The Hartree–Fock weight in [OCHCHCHCHCHCHO]⁻, from energy moments

C₆H₆O₂⁻ is the planar all-trans zigzag O–CH–CH–CH–CH–CH–CH–O, numbered 1 to 8 in that order. Its chain bonds lie in the yz plane at ±30° to +y, with the even atoms towards +z, and all its angles are 120°. Its bonds, and their symmetric copies, are O1–C2 = 1.25, C2–C3 = 1.43, C3–C4 = 1.41, C4–C5 = 1.41 and C–H = 1.09 Å. Ĥ is the Coulomb Hamiltonian of 9 π electrons (50 more are frozen) in 8 orbitals: π₁² π₂² π₃² π₄² π₅¹ of Hartree–Fock (ROHF) in cc-pVDZ, and the 3 virtual π combinations closest to the STO-3G space. Its rounded integrals define a finite-basis problem, not the continuum one. Energies are in mEh, with totals counted from E(ROHF) = −380.407 Eh. The spin-averaged Fock levels are π₁ −364 (21% each on O1 and O8), π₂ −355 (26% each on O1 and O8), π₃ −275 (26% each on C4 and C5), π₄ −160 (29% each on C3 and C6), π₅ 77 (19% each on C3 and C6), π₆ 379 (22% each on C2 and C7), π₇ 491 (26% each on C2 and C7) and π₈ 564 (22% each on C4 and C5). Percentages are uncertified weights of orbitals on atoms and, below, of vectors in excitations i → a of the ROHF determinant (only the largest are listed).

ψ is the lowest of 1176 ²Au states (in C₂h), with energy E₀. Bound w = |⟨Φ|ψ⟩|², for the ROHF determinant Φ, from its Lanczos coefficients a_k (diagonal) and b_k, which encode its energy moments, and a sharp floor under the second level. Bounds are rounded outwards. Widths are taken from the printed bounds; other table entries, intermediate steps and diagnostics use unrounded values.

As exceptions, (V/D)², the share of the variance and the share of the slack come from the printed numbers.

The second ²Au level (62% π₃ → π₅), rounded down, is β = 125. A verified Cholesky factorization of Ĥ − β plus a rank-one term proves that only ψ lies below it (this step needs the whole matrix, and is not timed below). So w is Φ's whole weight below 125. These are the heaviest excitations in ψ, each with the norm V and mean energy D of its part of ĤΦ, and the first-order weight (V/D)² (all uncertified):
excitation | coupling V | energy D | (V/D)² | weight in ψ
π₃ → π₅ | 0 | – | 0 | 0.0057
π₁ π₂ → π₆ π₇ | 78 | 1498 | 0.0027 | 0.0056
π₃ π₄ → π₅ π₆ | 47 | 641 | 0.0054 | 0.0053
π₄ → π₆ | 40 | 433 | 0.0085 | 0.0051
π₄ π₅ → π₆ π₇ | 41 | 753 | 0.0030 | 0.0025

Their V² make up 20% of the variance, b₁² = 239.12². With a₁ = 0, Cantelli's inequality gives w ≥ 125²/(125² + 239.12²) ≈ 0.214. Next, a₂ = 930.64, so the Ritz values are 465.32 ∓ √(465.32² + 239.12²) = −57.84 and 988.48. As E₀ is below the first, averaging (Ĥ − 988.48)² in Φ gives w ≤ (239.12² + 988.48²)/1046.32² ≈ 0.945 (Gauss). For the other side, the pivots of the Lanczos matrix minus β start from d₁ = −125, with d₂ = 930.64 − 125 + 239.12²/125 = 1263.1. Closing the chain with a* = β + b₂²/d₂ = 125 + 366.11²/1263.1 = 231.1 makes β an eigenvalue, with the levels −93.5, 125 and 1130.3 (Gauss–Radau) and the lowest eigenvector (1, −0.3912, 0.4411). No spectrum with these moments has less weight below β (Chebyshev–Markov–Stieltjes), so w ≥ 1/(1 + 0.3912² + 0.4411²) ≈ 0.742.

Repeating this for 10 steps (14 ms to find a_k and b_k), the lowest levels also enclose E₀ (Lehmann, Ritz). The last column uses the uncertified w = 0.91242:
k | a_k | b_k | d_k | a* | E₀ ≥ | E₀ ≤ | w ≥ | w ≤ | width/(1 − w)
1 | 0 | 239 | −125 | −332 | −457.5 | 0 | 0.214 | 1 | 9.0
2 | 931 | 366 | 1263 | 231 | −93.6 | −57.8 | 0.742 | 0.945 | 2.3
3 | 1394 | 692 | 1163 | 537 | −71.2 | −63.3 | 0.871 | 0.931 | 0.69
4 | 1428 | 739 | 891 | 738 | −67.7 | −65.1 | 0.898 | 0.923 | 0.29
5 | 1780 | 939 | 1042 | 972 | −66.72 | −65.72 | 0.907 | 0.920 | 0.15
6 | 1775 | 858 | 803 | 1043 | −66.47 | −66.05 | 0.9107 | 0.9163 | 0.064
7 | 1838 | 933 | 795 | 1219 | −66.39 | −66.21 | 0.9117 | 0.9145 | 0.032
8 | 1983 | 916 | 764 | 1223 | −66.357 | −66.287 | 0.9121 | 0.9134 | 0.015
9 | 2109 | 1023 | 886 | 1307 | −66.346 | −66.317 | 0.91232 | 0.91289 | 0.0065
10 | 2056 | 1059 | 749 | 1622 | −66.343 | −66.331 | 0.91238 | 0.91264 | 0.0030

At k = 3, 69% of the slack is in the lower bound, whose spectrum puts 0.073 at 125. The true second level has 0.011, and the heaviest excited levels have 0.011 at 126 (62% π₃ → π₅), 0.0038 at 577 (13% π₃ π₄ → π₅ π₈) and 0.011 at 905 (9.0% π₁ π₂ → π₅ π₆), uncertified. Lowering β to 29 or −28 would leave w ≥ 0.749 or 0.363. Knowing E₀ = −66.34 would give Eckart's w ≥ 125/191.34 ≈ 0.653, and Gordon's w ≤ 1/(1 + (66.34/239.12)²) ≈ 0.929, and then [0.888, 0.920] at k = 2, [0.9068, 0.9156] at k = 3 and [0.9108, 0.9140] at k = 4.

Varying C2–C3, with new orbitals each time:
C2–C3 | b₁ | a₂ | b₂ | β | w ≥ (Cantelli) | w at k = 2 | w later | heaviest excitation
1.30 Å | 237 | 967 | 378 | 116 | 0.193 | [0.729, 0.950] | [0.9129, 0.9168] at k = 7 | 0.84% π₃ → π₅
1.43 Å | 239 | 931 | 366 | 125 | 0.214 | [0.742, 0.945] | [0.9117, 0.9145] at k = 7 | 0.57% π₃ → π₅
1.60 Å | 243 | 896 | 357 | 130 | 0.222 | [0.743, 0.940] | [0.9078, 0.9118] at k = 6 | 1.1% π₁ π₂ → π₆ π₇
1.70 Å | 245 | 881 | 354 | 125 | 0.206 | [0.733, 0.938] | [0.9057, 0.9094] at k = 6 | 1.4% π₁ π₂ → π₆ π₇